Searching for the best lower bound from a fixed number of operators: 3 electrons in 6 orbitals of KSi at 3.70 Å

KSi, with its nuclei 3.70 Å apart along z. We keep 3 electrons in 6 localized ROHF/def2-TZVP orbitals of the doublet, and freeze the other 30. Filled in the mean field: 1 = σ(K–Si). Half filled: 2 = px(Si). Empty: 3 = py(K), 4 = px(K), 5 = σ*(K–Si), 6 = py(Si).

Let a_p and b_p remove an up and a down electron from orbital p, and E_pq = a_p†a_q + b_p†b_q. Then H = Σ h_pq E_pq + ½ Σ (pq|rs) (E_pq E_rs − δ_qr E_ps) is defined by these rounded integrals, with h_pq = h_qp and (pq|rs) = (qp|rs) = (rs|pq). Any others are set to zero. That can drop small repulsion integrals, apart from their mean field, which we add to h. With that and the rounding, this H is only a model of the active space. Energies are in millihartree.
h11 = −836, h22 = −742, h33 = −342, h44 = −344, h55 = −513, h66 = −756, h15 = 127, h24 = 35, h36 = −30
(11|11) = 330, (11|22) = 277, (11|33) = 147, (11|44) = 150, (11|55) = 229, (11|66) = 289, (22|22) = 332, (22|33) = 120, (22|44) = 130, (22|55) = 204, (22|66) = 314, (33|33) = 179, (33|44) = 155, (33|55) = 153, (33|66) = 122, (44|44) = 177, (44|55) = 154, (44|66) = 125, (55|55) = 193, (55|66) = 210, (66|66) = 378
(12|12) = 27, (13|13) = 9, (14|14) = 7, (15|15) = 49, (16|16) = 26, (24|24) = 7, (25|25) = 8, (26|26) = 19, (34|34) = 11, (35|35) = 26, (45|45) = 26, (56|56) = 8
(11|15) = −64, (11|24) = −16, (11|36) = 4, (22|15) = −67, (22|24) = −31, (22|36) = 2, (33|15) = 17, (33|24) = 5, (33|36) = −2, (44|15) = 14, (44|24) = 6, (55|15) = −23, (55|24) = −6, (66|15) = −76, (66|24) = −30
(12|14) = 2, (12|25) = −6, (12|45) = 11, (13|16) = 5, (13|35) = 15, (14|25) = 4, (14|45) = 13, (15|24) = 14, (16|35) = 6, (16|56) = −11, (25|45) = 4, (26|46) = −3

E₀ is the lowest energy of this finite-basis H for 3 electrons with total spin 1/2. ⟨H⟩ is linear in the moments γ_pq = ⟨E_pq⟩ and Γ(pq|rs) = ⟨E_pq E_rs⟩ − δ_qr γ_ps, the spin-free one- and two-electron reduced density matrices (RDMs). As H is real, we can take the state to be real, with γ_pq = γ_qp and Γ(pq|rs) = Γ(rs|pq) = Γ(qp|sr). Minimizing ⟨H⟩ over all values of the moments that meet a chosen set of necessary conditions is a semidefinite program, and gives a lower bound (the variational 2-RDM method, or bootstrap).

Our operators are the excitations E_pq, the triplet excitations M_pq = √6 b_p†a_q, the singlet pairs S_pq = b_q a_p + b_p a_q, the triplet pairs T_pq = √6 a_q a_p, the hole pairs S† and T†, and c_p = √2 a_p and c†. The square roots only clear fractions. Averaging a state over all directions of its spin leaves γ and Γ unchanged, so we always do so, for trial states too. Then γ and Γ determine the averages of our operators' products. Normal ordering gives
⟨E_pq†E_rs⟩ = δ_pr γ_qs + Γ(qp|rs)
⟨M_pq†M_rs⟩ = 3δ_pr γ_qs − Γ(qp|rs) − 2Γ(qs|rp)
⟨S_pq†S_rs⟩ = Γ(pr|qs) + Γ(ps|qr)
For holes, add 2δ_pq w_rs + 2δ_rs w_pq − δ_ps w_rq − δ_rq w_ps to each Γ(pq|rs), where w = δ − γ.

The N-representability conditions that we impose are:
- Sum rules, two for the number of electrons and one for the total spin: Σ γ_pp = 3, Σ_r Γ(pq|rr) = 2γ_pq and Σ Γ(pq|qp) = 0.
- Box bounds: 0 ≤ γ_pp ≤ 2, 0 ≤ Γ(pp|qq) ≤ 4, and any other γ is within ±1 and Γ within ±2.
- ⟨A†A⟩ ≥ 0 for each single operator A above.
- The square O†O has ⟨O†O⟩ ≥ 0 for every real combination O of the operators in a chosen basis, so that their moment matrix ⟨A†B⟩ is positive semidefinite. It has a block for each type of operator, and the constant 1 counts as type E. Complete blocks give the P (S, T), Q (S†, T†) and G (E, M) conditions.

This H is small enough to diagonalize, so we do that first. To make a trial state, we take the main kets of the exact lowest state, and optimize and round their amplitudes. This trial state, which we don't normalize, gives an upper bound. In its kets, pq creates the singlet pair a_p†b_q† + a_q†b_p†, pp creates a_p†b_p†, and a lone p creates a_p†.
ψ = 100|11 2⟩ − 13|55 2⟩ − 9|66 2⟩ − 5|25 1⟩ − 3|36 2⟩ − 2|15 4⟩ + 2|45 1⟩ − |33 2⟩
Its energy is U ≈ −1567.140, and its correlation energy, counted from its first ket, is 10.1. The orbitals hold 1.94, 1.00, 0.00, 0.00, 0.04 and 0.02 electrons. By the gap we mean U minus the lower bound, and by a gain or loss a rise or fall of the lower bound. We also solve with complete blocks beforehand, and use that bound and E₀ to judge our progress and decide when to stop.

We start with the operators that come nearest to annihilating ψ, those whose ⟨A†A⟩ in ψ is under 0.3 times its average over all states with this number and spin:
Block E: all but the constant, E11, E21, E22, E31, E32, E41, E42, E51, E52, E61 and E62
Block M: all but M21, M22, M31, M32, M41, M42, M51, M52, M61 and M62
Block S: all but S11 and S12
Block S†: S11†, S12†, S13†, S14†, S15†, S16†, S22†
Block T: all but T12
Block T†: T12†, T13†, T14†, T15†, T16†
Block c: all but c1 and c2
Block c†: c1†
The bound is then −1876.

We may add 10 operators, and want the smallest gap. We first choose them greedily. At each step we look for single operators or small groups that would rule out the current minimizer, and shortlist them, mainly by cheap estimates that use ψ. We try each candidate by solving again, and keep the one that raises the bound most per operator. Those that we show or work through are picked afterwards: the winner, and a sample that favours large gains and violations. Choices are made before rounding, and ties or very near ties are broken arbitrarily. Gains, losses and computed bounds follow from the rounded gaps, so a very small gain or loss shows as zero. Moments, matrix entries, weights and other diagnostics are each rounded from unrounded values, so they can disagree in the last digits, or show as zero when small. Numbers are computed in floating point unless they are called proved. Proved bounds are rounded outwards, and the windows between them come from the printed numbers, as do percentages. By the minimizer we mean the optimal moments, taken near their analytic centre if they aren't unique.

The dual solution is a certificate: it writes ⟨H⟩ as the bound plus nonnegative terms, such as weighted squares. A term's slack is its value in ψ, so the slacks add up to the gap and show where the bound, or ψ, falls short. In a tight certificate, an operator's square can therefore have a large weight only if the operator nearly annihilates ψ. A certificate's split into squares isn't unique, so squares that we quote in different places can come from different splits.

Step 1. The gap is 309. We try 27 candidates, and show 9.
Slack in each block or other part of the certificate, leaving out any that rounds to zero: box bounds 296, single operators 3, E 2, M 2, S 2, S† 4.
(a) The minimizer has Γ(12|14) = −2 (0.00 in ψ; coefficient 4 in ⟨H⟩, counting every term with this moment), Γ(14|14) = −2 (0.00 in ψ; coefficient 7 in ⟨H⟩), Γ(11|11) = 1.94, Γ(22|44) = 0.00, Γ(24|42) = 0.00, Γ(24|44) = 0 and Γ(44|44) = 0. For O = S11 + S24 + S44,
⟨O†O⟩ = 2Γ(11|11) + [Γ(22|44) + Γ(24|42)] + 2Γ(44|44) + 4Γ(12|14) + 4Γ(14|14) + 4Γ(24|44) = 3.88 + 0.00 + 0.00 − 8.00 − 8.00 + 0.00 = −12.12, against 3.9 in ψ.
Adding S11 would constrain Γ(15|15), Γ(16|16), Γ(13|16), Γ(13|13) and 2 more, whose box-bound terms have slack 86 + 47 + 19 + 18 + 22 = 192. It gains 202.
(b) The minimizer has Γ(15|24) = −2 (−0.06 in ψ; coefficient 28 in ⟨H⟩), Γ(14|25) = −2 (0.00 in ψ; coefficient 8 in ⟨H⟩), γ22 = 0.04 (1.00 in ψ), γ44 = 0.00, Γ(11|44) = 0.00, Γ(14|41) = 0.00, Γ(22|55) = 0.01 and Γ(25|52) = 0.01. For O = M14 − M52,
⟨O†O⟩ = [3γ44 − 2Γ(11|44) − Γ(14|41)] + [3γ22 − 2Γ(22|55) − Γ(25|52)] + 2[Γ(14|25) + 2Γ(15|24)] = 0.00 + 0.09 − 12.00 = −11.91, against 2.7 in ψ.
Adding M52 would constrain Γ(15|24), Γ(12|25) and Γ(14|25), whose box-bound terms have slack 54 + 23 + 16 = 93. It gains 76.
(c) The minimizer has γ11 = 1.94 and Γ(15|51) = 0.00. For O = E24 + 0.6 E51,
⟨O†O⟩ = [γ44 + Γ(24|42)] + 0.36[γ11 + Γ(15|51)] + 1.2Γ(15|24) = 0.00 + 0.70 − 2.40 = −1.70, against 0.63 in ψ.
Adding E51 would constrain Γ(15|15), Γ(15|24) and γ15, whose box-bound terms have slack 86 + 54 + 8 = 148. It gains 142.
Gains from other candidates: E42 → 57; E61 → 72; M41 → 75; M51 → 115; S36† → 20; S55† → 93.
We keep S11, which takes a singlet pair from σ(K–Si). The new certificate has S11 in the square of S55 + 0.53 S66 + 0.39 S11 + 0.37 S22 + …, with weight 32, and its cross terms with S11 supply all of the coefficient 49 of Γ(15|15) in ⟨H⟩.

Step 2. The gap is 106.9. We try 24 candidates.
The off-diagonal moments that lower the minimizer's energy most, relative to ψ, are γ24 = −1.00 (0.00 in ψ; coefficient 70 in ⟨H⟩), Γ(15|24) = −2 (−0.06 in ψ; coefficient 28 in ⟨H⟩), Γ(12|25) = 2 (0.06 in ψ; coefficient −12 in ⟨H⟩) and Γ(16|61) = −0.68 (0.00 in ψ; coefficient 26 in ⟨H⟩).
As a check, we then solve for each operator not yet in block E, with these gains: the constant → 2.0; E11 → 2.0; E21 → 23.9; E22 → 2.0; E31 → 0.3; E32 → 2.0; E41 → 13.5; E42 → 54.2; E51 → 53.7; E52 → 41.6; E61 → 2.6; E62 → 2.0.
And for each not yet in block M: M21 → 6.4; M22 → 23.9; M31 → 0.1; M32 → 2.0; M41 → 40.1; M42 → 24.9; M51 → 24.7; M52 → 78.0; M61 → 1.2; M62 → 2.0.
And for each not yet in block S: S12 → 56.7.
And for each not yet in block S†: S23† → 0.0; S24† → 0.6; S25† → 18.6; S26† → 0.0; S33† → 0.0; S34† → 0.0; S35† → 0.0; S36† → 0.7; S44† → 0.0; S45† → 29.3; S46† → 0.0; S55† → 1.4; S56† → 0.0; S66† → 2.5.
And for each not yet in block T: T12 → 20.3.
The best of these is also the best of our candidates. We keep M52, which moves an electron from px(Si) to σ*(K–Si) and flips its spin.

Step 3. The gap is 28.88. We try 25 candidates, and show 7.
Terms with most slack, taking at most one from each block: 6.0(2 − Γ(14|25)) has 12; the square of M14 − 0.86 M12 − 0.41 M52 − 0.39 M25 + … with weight 17 has 7.
(a) The minimizer has Γ(14|25) = 2 (0.00 in ψ; coefficient 8 in ⟨H⟩), γ22 = 0.48, γ44 = 0.00, Γ(14|41) = 0 and Γ(25|52) = −0.01. For O = E14 − 0.9 E52,
⟨O†O⟩ = [γ44 + Γ(14|41)] + 0.81[γ22 + Γ(25|52)] − 1.8Γ(14|25) = 0.00 + 0.38 − 3.60 = −3.22, against 0.80 in ψ.
Adding E52 would constrain Γ(14|25), whose box-bound term has slack 12.0. It gains 17.32.
(b) The minimizer has γ55 = 0.07, Γ(11|55) = 0.00, Γ(15|24) = −1.01, Γ(15|51) = 0.00, Γ(22|44) = 0.00 and Γ(24|42) = 0.00. For O = M15 + 0.8 M42,
⟨O†O⟩ = [3γ55 − 2Γ(11|55) − Γ(15|51)] + 0.64[3γ22 − 2Γ(22|44) − Γ(24|42)] − 1.6[2Γ(14|25) + Γ(15|24)] = 0.21 + 0.92 − 4.78 = −3.65, against 2.1 in ψ.
Adding M42 would constrain Γ(14|25), whose box-bound term has slack 12.0. It gains 9.95.
Gains from other candidates: E21 → 6.66; E22 → 0.71; E41 → 9.92; S12 → 15.29; T12 → 16.17.
We keep E52, which moves an electron from px(Si) to σ*(K–Si).

In tables, O combines the new operators, and perhaps some already in the basis, so that its square has a negative average at the minimizer.

Steps 4 to 9, showing only what we keep:
step | gap | add | O | ⟨O†O⟩ | in ψ | gain
4 | 11.56 | E51 | E15 + 0.7 E24 + 0.3 E51 | −0.067 | 0.050 | 2.47
5 | 9.09 | E61 | E16 + 0.2 E61 | −0.081 | 0.025 | 1.98
6 | 7.11 | E21 | E25 − 0.8 E12 − 0.3 E21 | −0.051 | 0.072 | 1.11
7 | 6.00 | S55†, S66† | S11† + 0.2 S66† + 0.1 S55† | −0.072 | 0.064 | 1.38
8 | 4.62 | S12 | S45 + 0.2 S12 | −0.030 | 0.019 | 0.76
9 | 3.86 | E42 | E15 + 0.2 E42 + 0.1 E51 | −0.020 | 0.025 | 0.63

With 10 operators added, the bound is −1570.37 and the gap is 3.23.

Later choices can make earlier ones redundant, so we next try swaps. We take out each of the added operators in turn, try up to 20 likely others in its place, and list the best of them. For up to seven rounds we make the best swap, unless it gains very little. After the first round, a table may show only the best swap and a random sample of the others.

Swap 1. The gap is 3.23.
take out | gap without it | put in | gap then
E21 | 3.62 | E22 | 2.967
E42 | 3.86 | E22 | 3.33
E51 | 5.12 | T12 | 4.33
E52 | 3.99 | T12 | 3.61
E61 | 3.90 | S36† | 3.11
M52 | 3.23 | S36† | 2.718
S11 | 38.0 | E31 | 20.53
S12 | 3.91 | E22 | 3.36
S55† | 4.41 | E22 | 3.73
S66† | 4.15 | E22 | 3.68
Without M52, the minimizer has Γ(13|16) = −0.14 (−0.06 in ψ; coefficient 10 in ⟨H⟩) and Γ(11|11) = 1.913 (1.934 in ψ). For A = S11†, B = S36†, C = S55† and D = S66†,
⟨A†A⟩ = 4 − 4γ11 + 2Γ(11|11) = 0.1511
⟨A†B⟩ = 2Γ(13|16) = −0.271, ⟨B†B⟩ = 2 − γ33 − γ66 + Γ(33|66) + Γ(36|63) = 1.90
⟨A†C⟩ = 2Γ(15|15) = −0.528, ⟨B†C⟩ = 2Γ(35|65) = 0.04, ⟨C†C⟩ = 4 − 4γ55 + 2Γ(55|55) = 3.89
⟨A†D⟩ = 2Γ(16|16) = −0.440, ⟨B†D⟩ = −2γ36 + 2Γ(36|66) = −0.04, ⟨C†D⟩ = 2Γ(56|56) = 0.06, ⟨D†D⟩ = 4 − 4γ66 + 2Γ(66|66) = 3.61
So O = A + 0.14B + 0.13C + 0.1D has ⟨O†O⟩ = −0.0091, against 0.017 in ψ.
We swap M52 for S36†.

Swap 2. The gap is 2.718.
Terms with most slack: the square of E54 + 0.97 E12 − 0.4 E25 + 0.3 E14 + … with weight 27 has 0.7; the square of M55 − 0.75 M24 − 0.58 M15 − 0.56 M11 + … with weight 11 has 0.31.
take out | gap without it | put in | gap then
E21 | 3.04 | E22 | 2.433
E42 | 3.38 | T12 | 2.805
S11 | 37.2 | S33† | 19.76
S12 | 4.45 | E22 | 3.36
S36† | 3.23 | E22 | 2.731
S55† | 4.22 | E22 | 3.52
Without E21, the minimizer has Γ(15|22) = 0.10 (0.04 in ψ; coefficient −134 in ⟨H⟩) and Γ(15|24) = −0.11 (−0.06 in ψ; coefficient 28 in ⟨H⟩). For A = E15, B = E51, C = E22 and D = E42,
⟨A†A⟩ = γ55 + Γ(15|51) = 0.0562
⟨A†B⟩ = Γ(15|15) = −0.270, ⟨B†B⟩ = γ11 + Γ(15|51) = 1.92
⟨A†C⟩ = Γ(15|22) = 0.104, ⟨B†C⟩ = Γ(15|22) = 0.10, ⟨C†C⟩ = γ22 + Γ(22|22) = 0.88
⟨A†D⟩ = Γ(15|24) = −0.108, ⟨B†D⟩ = Γ(15|42) = 0.01, ⟨C†D⟩ = Γ(22|24) = 0.00, ⟨D†D⟩ = γ22 + Γ(24|42) = 0.88
So O = A + 0.15B − 0.1C + 0.1D has ⟨O†O⟩ = −0.0091, against 0.0057 in ψ.
We swap E21 for E22.

Swap 3. The gap is 2.433.
take out | gap without it | put in | gap then
E22 | 3.04 | 1 | 2.477
E42 | 3.22 | T12 | 2.561
E51 | 5.08 | T12 | 3.89
E52 | 3.55 | T12 | 3.16
E61 | 2.947 | E21 | 2.692
S11 | 44.6 | E41 | 23.72
S12 | 3.68 | M52 | 3.27
S36† | 3.00 | E31 | 2.696
S55† | 4.11 | E21 | 3.52
S66† | 3.93 | E21 | 3.39
These swaps would gain very little, if anything, so we stop.

A greedy search favours the blocks that it has already opened. So for each block that lacks more than 6 operators at the start, we also try filling it first, and using the others only once it stops gaining. In both stages we undo any last steps that gain little per operator. These are the operators picked, with the gap after each:
Block E first: E51 → 166.6; E61 → 98.8; E52 → 59.0; E41 → 38.1; E31 → 20.58; E42 → 18.79; E21 → 17.97; E22 → 17.21; S11 → 5.48; S12 → 4.24.
Block M first: M51 → 194.2; M52 → 130.0; M61 → 63.3; M41 → 42.8; M31 → 25.38; M21 → 19.51; M22 → 17.09; S11 → 9.95; E51 → 7.53; E61 → 6.26.
Block S† first: S55† → 216.2; S66† → 164.6; S45† → 135.5; S25† → 114.3; S36† → 94.2; S33† → 76.5; S44† → 62.8; S24† → 55.0; E51 → 12.83; S11 → 8.25.
Block T† first: T25† → 297.1; S11 → 100.3; M52 → 28.88; E52 → 11.56; E51 → 9.09; E61 → 7.11; E21 → 6.00; S55† and S66† → 4.62; S12 → 3.86.
We also try a beam search, with a tighter shortlist. It extends each basis by only its most promising candidates, and keeps the best four such bases of each size, counting those with equal gaps as one. It picks these, with the gap after each: S11 → 106.9; S12 → 50.2; E51 → 9.66; S66† → 7.75; S55† → 6.32; E42 → 5.15; E52 → 4.28; S36† → 3.43; E22 → 2.947; E61 → 2.433.

We can also work downwards, by completing blocks and then repeatedly dropping the new operators that the certificate needs least, until few enough are left:
blocks completed | new operators | gap with them all | left after pruning | gap
all | 56 | 1.785 | 1, E42, E51, E52, E61, S11, S12, S36†, S55†, S66† | 2.477
We also try completing block E or block S†, but even that doesn't beat the greedy choice, so we don't prune them.

The best choice that we kept is E22, E42, E51, E52, E61, S11, S12, S36†, S55† and S66†, with a gap of 2.433 against the greedy 3.23. It has 8 operators in common with the greedy choice.

Completing every block, which gives all of P, Q and G, would leave a gap of 1.785. Adding the T1 and T2 conditions as well, ⟨O†O + OO†⟩ ≥ 0 for every cubic O, would leave 0.316.

The sum-of-squares certificate for the conditions that we chose, rounded to rational numbers and verified in exact arithmetic, proves E₀ ≥ −1569.573. These are some of its main squares:
weight | operator | slack
65 | E15 + 0.53 E24 + 0.34 E63 + 0.33 E44 + … | 0.18
27 | E12 + 0.8 E54 − 0.13 E52 − 0.06 E14 + … | 0.57
27 | E16 + 0.74 E53 − 0.35 E56 + 0.15 E13 + … | 0.08
26 | S11† + 0.22 S22† + 0.13 S55† + 0.11 S66† + … | 0.19
22 | S55 + 0.46 S15 + 0.3 S24 + 0.14 S11 + … | 0.03
17 | S66 − 0.3 S15 + 0.24 S22 − 0.13 S24 + … | 0.03
Since E15 takes an electron from the nearly empty σ*(K–Si), it nearly annihilates ψ, and its square averages to only 0.039 there.
Since E12 puts an electron into the nearly full σ(K–Si), it nearly annihilates ψ, and its square averages to only 0.028 there.
The operator E53 − 0.3 E56 takes an electron from the combination of orbitals φ3 − 0.3φ6 (where φ_p is orbital p), which holds only 0.000 electrons. So its square averages to only 0.000019 in ψ, against 0.0019 for E53 alone.

With the trial state, we have proved −1569.573 ≤ E₀ ≤ −1567.139, a window of 2.434, or 24% of ψ's correlation energy. Our earlier diagonalization gave E₀ ≈ −1567.369, so the lower bound is off by 2.204 and the upper by 0.230.